Bounds on the magnetization curve of the spin-1/2 Heisenberg antiferromagnet on the fluorite net

Spins 1/2 sit on the infinite fluorite net (eight- and four-coordinated sites). Its 3D cell has three sites (A, B1, B2), and B1(1,0,0) is B1 shifted by (1,0,0) cells. Each cell's eight bonds are equivalent, with J = 1: A–B1, A–B1(1,0,0), A–B1(0,1,0), A–B1(0,0,−1), A–B2, A–B2(0,1,0), A–B2(−1,1,0), A–B2(0,1,1).
H = Σ J Sᵢ·Sⱼ − h Σ Sᶻᵢ counts each bond once, with ħ = 1. Bound the ground-state energy per site e at every h ≥ 0, and the field h* at which all spins become polarized.

Decimal bounds and ranges are rounded outwards (lower ends down, upper ends up). Gaps and the trial energy's size come from the rounded bounds.

Let c be the mean of ⟨S·S⟩ over the bonds, and m that of ⟨Sᶻ⟩, which by site letter is m = (1/3)m(A) + (2/3)m(B). Then e = (8/3)c − hm. A piece with total spin T has Tᶻ ≤ T, so any rising line under its levels, plotted against T, is an operator inequality in Tᶻ. Averaged over the piece's symmetry copies, it holds for these means in any state. S₁, S₂, … are a piece's spins as listed, and a sum of spins shares its letter with its quantum number.

The bond A–B1 has levels −3/4, 1/4 at T = 0, 1, so c ≥ max[−3/4, m(A) + m(B) − 3/4].
(a) On the eight-arm star {A, B1, B2, B1(1,0,0), B1(0,1,0), B1(0,0,−1), B2(0,1,0), B2(−1,1,0), B2(0,1,1)}, K = S₂+…+S₉ and T = S₁+K give S₁·K = (1/2)T(T+1) − (1/2)K(K+1) − 3/8. Its lowest level for each T is −1, −3/2, −2, −5/2, 2 at T = 1/2, 3/2, 5/2, 7/2, 9/2, and Tᶻ averages to m(A) + 8m(B). So
  8c ≥ max[−5/2, (9/2)m(A) + 36m(B) − 73/4].
(b) On the square {A, A(1,0,0), B1(1,0,0), B2(0,1,0)} (opposite corners first), K = S₁+S₂, L = S₃+S₄ and T = K+L give K·L = (1/2)T(T+1) − (1/2)L(L+1) − (1/2)K(K+1). Its lowest level for each T is −2, −1, 1 at T = 0, 1, 2, and Tᶻ averages to 2m(A) + 2m(B). So
  4c ≥ max[−2, 2m(A) + 2m(B) − 2, 4m(A) + 4m(B) − 3].

Minimizing e under these, with c ≤ 1/4, |m(A)| ≤ 1/2 and |m(B)| ≤ 1/2, gives a broken line:
h | optimal c | optimal m(A), m(B) | e ≥
0 to 126/31 | −5/16 | −1/14, 25/56 | −5/6 − (23/84)h
126/31 to 36/5 | −1/4 | 1/18, 4/9 | −2/3 − (17/54)h
above 36/5 | 1/4 | 1/2, 1/2 | 2/3 − (1/2)h
As e is concave in h, and its slope is at least −1/2, only the corners need proof, each by a positive combination of the inequalities:
  h = 0: e = (8/3)c ≥ −5/6
  h = 126/31: e = (2/93)(16c − 9m(A) − 72m(B)) + (36/31)(2c − m(A) − m(B)) ≥ −73/93 − 36/31 = −181/93
  h = 36/5: e = (72/35)(c − m(A) − m(B)) + (4/105)(16c − 9m(A) − 72m(B)) ≥ −54/35 − 146/105 = −44/15

Trial states give upper bounds. In the cone state the spins have azimuth 0° at A, 180° at B1, 180° at B2 in every cell, and one polar angle θ. So e ≤ −(2/3) sin²θ + (2/3) cos²θ − (1/2)h cos θ, which is least at cos θ = (3/16)h, up to 1.
State 1 has A down and the rest up: c = −1/4 and m = 1/6, so e ≤ −2/3 − (1/6)h.
State 2 has all spins up: c = 1/4 and m = 1/2, so e ≤ 2/3 − (1/2)h.

The pieces are added one at a time below. Gaps are relative to 0.666, the size of the trial energy at h = 0. The last column is what the inequalities allow once e is at most the trial energy, before that is rounded.
h | e ≥ from bonds | with (a) | with (b) | e ≤ | gap | m over its saturated value
0 | −2.000 | −0.834 | −0.834 | −0.666 (state 1) | 25% | ≤ 0.63
2 | −2.334 | −1.417 | −1.381 | −1.000 (state 1) | 57% | 0.16 to 0.75
4 | −2.667 | −2.000 | −1.929 | −1.416 (cone) | 77% | 0.29 to 0.95
6 | −3.000 | −2.584 | −2.556 | −2.333 (state 2) | 33% | 0.50 to 1.00

Above h = 36/5 the lower bound equals the polarized state's energy, so h* ≤ 36/5. The cone is lower than that state up to h = 16/3. Small tilts εu, with u = 2, −1, −1 on A, B1, B2, do better. As Σ(uᵢ − uⱼ)² is 72, they change a cell's energy by ε²/2 times hΣSᵢuᵢ² − ΣJSᵢSⱼ(uᵢ − uⱼ)² = 3h − 18, which is negative for h < 6. So 6.000 ≤ h* ≤ 7.200.